An electron in a layer with image forces, an electric field and a Robin wall: Temple and Lehmann bounds

In effective atomic units, H = −½ d²/dz² − 0.25/z + 10z acts in the 1D continuum region 0 < z < 1, with ψ = 0 at z = 0 and ∂ψ/∂z = −0.25ψ at z = 1. The 1/z term is the attraction to an image charge. The electric force is 10, towards the left wall. Enclose E, the second level.

Bounds, including intermediate ones, are rounded outwards (lower ones down, upper ones up). Gaps and percentages come from the printed numbers.

If E < ρ ≤ E₃, the third level, then (H − E)(H − ρ) ≥ 0. That gives Temple's E ≥ ⟨H⟩ − variance/(ρ − ⟨H⟩) whenever ⟨H⟩ < ρ. A polynomial with two nodes whose local energy Hψ/ψ is proved to exceed 35.4 shows that E₃ does too. Rounding down, take ρ = 35.

Put z = x and write ψ = f(x). On 0 < x < 1,
  Hf = [−2x f″ − (1 − 40x²)f]/(4x).
The measure is dx, and f needs f(0) = 0 and f′(1) = −(1/4)f(1). The first three basis functions are
  f₁ = 9x − 5x²,  Hf₁ = 11/4 + (5/4)x + 90x² − 50x³
  f₂ = 13x² − 9x³,  Hf₂ = −13 + (95/4)x + (9/4)x² + 130x³ − 90x⁴
  f₃ = 17x³ − 13x⁴,  Hf₃ = −51x + (295/4)x² + (13/4)x³ + 170x⁴ − 130x⁵
i, j | ⟨fᵢ, fⱼ⟩ | ⟨fᵢ, Hfⱼ⟩ | ⟨Hfᵢ, Hfⱼ⟩
1, 1 | 19/2 | 3559/48 | 207031/336
1, 2 | 151/20 | 10499/168 | 770083/1344
2, 2 | 223/35 | 98213/1680 | 2119927/3360
1, 3 | 653/105 | 90313/1680 | 1073179/2016
2, 3 | 131/24 | 11183/210 | 2473481/4032
3, 3 | 1213/252 | 512513/10080 | 5152409/7920

The 2×2 secular equation ε² − 23.85825ε + 121.6845 ≈ 0 has roots 7.3883 and 16.470 (rounded up), so E ≤ 16.470. Lehmann's vector, which maximizes the Temple bound, is near
  f = 3f₁ − 4f₂ = 27x − 67x² + 36x³,
  Hf = 241/4 − (365/4)x + 261x² − 670x³ + 360x⁴,
with ⟨H⟩ = 172733/10488 ≈ 16.4696 and variance 31.320. Subtracting 31.320/18.530 ≈ 1.6902 gives E ≥ 14.77.
The 3×3 secular equation ε³ − 62.0448ε² + 1031.66ε − 4634.08 ≈ 0 has roots 7.3719, 16.444 and 38.230 (rounded up), so E ≤ 16.444. Lehmann's vector is near
  f = 3f₁ − 5f₃ = 27x − 15x² − 85x³ + 65x⁴,
  Hf = 33/4 + (1035/4)x − (395/4)x² − (665/4)x³ − 850x⁴ + 650x⁵,
with ⟨H⟩ = 656599/38840 ≈ 16.905 and variance 17.312. Subtracting 17.312/18.095 ≈ 0.957 gives E ≥ 15.948.

More polynomials close the gap, which is given relative to Δ = E₃ − E ≈ 19.2:
functions | Ritz upper | Temple with Ritz's vector | Lehmann lower | gap/Δ | seconds
2 | 16.5 | 14.7 | 14.7 | 0.094 | 0.003
3 | 16.45 | 15.18 | 15.96 | 0.026 | 0.003
4 | 16.2242 | 16.2049 | 16.2163 | 4.1e-4 | 0.005
5 | 16.2216 | 16.2036 | 16.2165 | 2.7e-4 | 0.006
7 | 16.2207952 | 16.2207795 | 16.2207896 | 2.9e-7 | 0.01
9 | 16.220794933 | 16.220794907 | 16.220794919 | 7.3e-10 | 0.02

At ρ = 35, raising the lower bound from 15.96 to 16.220794919 closes 53% of the 3-function gap.

Local-energy bounds on the same level as the outer wall moves:
outer wall's z | lower | upper
0.7 | 25.755 | 25.756
0.9 | 18.132 | 18.133
1 | 16.220 | 16.221
1.3 | 13.974 | 13.975